Bounds on the charge dispersion of a superconducting island with Josephson energy −6 cos φ − 2.4 cos 2φ − 0.4 cos 4φ

A superconducting island has H = 4(n − g)² + V in units of its charging energy e²/2C, with V = −6 cos φ − 2.4 cos 2φ − 0.4 cos 4φ. The phase φ has period 2π, and n = −i d/dφ counts Cooper pairs, with no cut-off. The offset charge is g. V has a local minimum of −8.80 at φ = 0; a local minimum of 3.20 at φ = π; local maxima of 4.66 at φ ≈ ±2.31. Bound the charge dispersion, Δ, which is the ground energy at g = ½ minus that at g = 0.

Bounds, including derived ones, are rounded outwards (lower ones down, upper ones up). The relative width of Δ's interval comes from the printed numbers.

Gauging g away makes ψ periodic at g = 0 and antiperiodic at g = ½. Let E₀ be the lowest periodic level, and E₊ and E₋ the lowest even and odd antiperiodic ones, so that Δ = min(E₊, E₋) − E₀. In z = cos φ, V = −3.2z⁴ − 1.6z² − 6z + 2. Each of these states has the sign of a known function G, so μₜ = ∫zᵗ Gψ dφ are moments of a positive measure (Handy and Bessis). Write (H − E)Gh = GR, with primes for d/dz. Then ∫GRψ = 0 for h = zᵗ is their recursion, and their Hankel minors are nonnegative.
For E₀, with G = 1 and μ₀ = 1:
  R = (4z² − 4)h″ + 4zh′ + (−3.2z⁴ − 1.6z² − 6z + 2 − E)h
  −3.2μₜ₊₄ − 1.6μₜ₊₂ − 6μₜ₊₁ + [2(2t² + 1) − E]μₜ − 4t(t − 1)μₜ₋₂ = 0
  μ₄ = (10 − 5E − 30μ₁ − 8μ₂)/16
  μ₅ = (30μ₁ − 5Eμ₁ − 30μ₂ − 8μ₃)/16
  μ₆ = (−90 + 5E + 30μ₁ + 188μ₂ − 10Eμ₂ − 60μ₃)/32
  μ₂μ₄ − μ₃² = (10μ₂ − 5Eμ₂ − 30μ₁μ₂ − 8μ₂² − 16μ₃²)/16 ≥ 0
For E₊, with G = cos(φ/2) and μ₀ = 1:
  R = (4z² − 4)h″ + (8z − 4)h′ + (−3.2z⁴ − 1.6z² − 6z + 3 − E)h
  −3.2μₜ₊₄ − 1.6μₜ₊₂ − 6μₜ₊₁ + [(4t² + 4t + 3) − E]μₜ − 4tμₜ₋₁ − 4t(t − 1)μₜ₋₂ = 0
  μ₄ = (15 − 5E − 30μ₁ − 8μ₂)/16
  μ₅ = (−20 + 55μ₁ − 5Eμ₁ − 30μ₂ − 8μ₃)/16
  μ₆ = (−95 + 5E − 50μ₁ + 278μ₂ − 10Eμ₂ − 60μ₃)/32
  μ₂μ₄ − μ₃² = (15μ₂ − 5Eμ₂ − 30μ₁μ₂ − 8μ₂² − 16μ₃²)/16 ≥ 0
For E₋, with G = sin(φ/2) and μ₀ = 1:
  R = (4z² − 4)h″ + (8z + 4)h′ + (−3.2z⁴ − 1.6z² − 6z + 3 − E)h
  −3.2μₜ₊₄ − 1.6μₜ₊₂ − 6μₜ₊₁ + [(4t² + 4t + 3) − E]μₜ + 4tμₜ₋₁ − 4t(t − 1)μₜ₋₂ = 0
  μ₄ = (15 − 5E − 30μ₁ − 8μ₂)/16
  μ₅ = (20 + 55μ₁ − 5Eμ₁ − 30μ₂ − 8μ₃)/16
  μ₆ = (−95 + 5E + 110μ₁ + 278μ₂ − 10Eμ₂ − 60μ₃)/32
  μ₂μ₄ − μ₃² = (15μ₂ − 5Eμ₂ − 30μ₁μ₂ − 8μ₂² − 16μ₃²)/16 ≥ 0

An h with R > 0 contradicts this, and so excludes E. For G = 1 and E = −3.631,
  h = z⁸ + 30z⁷ + 70z⁶ + 156z⁵ + 345z⁴ + 759.5z³ + 1993z² + 3643.2z + 2834.46
  h′ = 8z⁷ + 210z⁶ + 420z⁵ + 780z⁴ + 1380z³ + 2278.5z² + 3986z + 3643.2
  h″ = 56z⁶ + 1260z⁵ + 2100z⁴ + 3120z³ + 4140z² + 4557z + 3986
  R = −3.2z¹² − 96z¹¹ − 225.6z¹⁰ − 553.2z⁹ − 1134.369z⁸ + 2948.93z⁷ + 2384.57z⁶ − 3505.004z⁵ − 1193.377z⁴ + 1351.6245z³ + 156.247z² − 147.1008z + 16.84426
R is positive for −1 < z < 1, with minimum 0.062 at z ≈ 0.790. As h > 0 too, the local energy E + R/h exceeds E, and E₀ > −3.631 (Barta).
For G = 1 and E = −3.627,
  h = −z⁸ − 30z⁷ − 80z⁶ − 176z⁵ − 377z⁴ − 837z³ − 2197z² − 4020z − 3119.3
  h′ = −8z⁷ − 210z⁶ − 480z⁵ − 880z⁴ − 1508z³ − 2511z² − 4394z − 4020
  h″ = −56z⁶ − 1260z⁵ − 2400z⁴ − 3520z³ − 4524z² − 5022z − 4394
  R = 3.2z¹² + 96z¹¹ + 257.6z¹⁰ + 617.2z⁹ + 1252.773z⁸ − 2608.81z⁷ − 3056.56z⁶ + 2914.848z⁵ + 1869.581z⁴ − 1147.799z³ − 307.639z² + 103.26z + 23.6989
R is positive for −1 < z < 1, with minimum 0.19 at z ≈ 0.945. Here h < 0, so the local energy E + R/h is below E, and E₀ < −3.627.
For G = cos(φ/2) and E = −3.606,
  h = z⁶ + 2z⁵ + 4z⁴ + 7.7z³ + 22.2z² + 47.7z + 55.78
  h′ = 6z⁵ + 10z⁴ + 16z³ + 23.1z² + 44.4z + 47.7
  h″ = 30z⁴ + 40z³ + 48z² + 46.2z + 44.4
  R = −3.2z¹⁰ − 6.4z⁹ − 14.4z⁸ − 33.84z⁷ + 85.166z⁶ + 40.252z⁵ − 73.792z⁴ − 13.0538z³ + 19.6052z² − 0.3738z + 0.08268
R is positive for −1 < z < 1, with minimum 0.040 at z ≈ 0.721. Also h > 0, so E₊ > −3.606.
For G = cos(φ/2) and E = −3.594,
  h = −z⁶ − 2z⁵ − 4z⁴ − 8z³ − 22z² − 48.2z − 55.87
  h′ = −6z⁵ − 10z⁴ − 16z³ − 24z² − 44z − 48.2
  h″ = −30z⁴ − 40z³ − 48z² − 48z − 44
  R = 3.2z¹⁰ + 6.4z⁹ + 14.4z⁸ + 34.8z⁷ − 85.794z⁶ − 38.148z⁵ + 75.608z⁴ − 3.632z³ − 6.476z² − 0.2108z + 0.39322
R is positive for −1 < z < 1, with minimum 0.035 at z ≈ 0.946. Here h < 0, so the local energy E + R/h is below E, and E₊ < −3.594.
Together these prove 0.021 < E₊ − E₀ < 0.037. The table has the best bounds found as more moments are used, each with an exactly checked h. Diagonalization guides the search for E.

moments up to | E₀ | E₊ | E₋ | Δ | seconds
z⁴ | [−8.9, 4.7] | [−7.9, 5.8] | [−7.9, 5.7] | ≤ 14.6 | 0.05
z⁶ | [−5.1, −1.5] | [−4.5, −2.2] | [1.3, 3.61] | ≤ 2.9 | 0.05
z⁸ | [−3.82, −3.42] | [−3.69, −3.49] | [3.04, 3.32] | ≤ 0.33 | 0.07
z¹⁰ | [−3.639, −3.619] | [−3.6046, −3.5963] | [3.214, 3.2250] | [0.0144, 0.0427] | 0.08
z¹² | [−3.62945, −3.62860] | [−3.60099, −3.60067] | [3.22062, 3.22115] | [0.02761, 0.02878] | 0.1
z¹⁶ | [−3.62902789, −3.62902732] | [−3.60084458, −3.60084439] | [3.22092265, 3.22092298] | [0.02818274, 0.02818350] | 0.2

The last interval for Δ has a width of 2.7×10⁻⁵ times its midpoint. At g = ½ the ground state is even about φ = 0 in this gauge, and the first excitation energy lies in [6.82176704, 6.82176756].

The same method gives Δ as the capacitance is scaled, with V and the unit of energy kept.

factor | Δ
0.5 | [0.32959, 0.33001]
1 | [0.02818274, 0.02818350]
2 | [0.0007733730, 0.0007733754]
3 | [0.0000475751, 0.0000475835]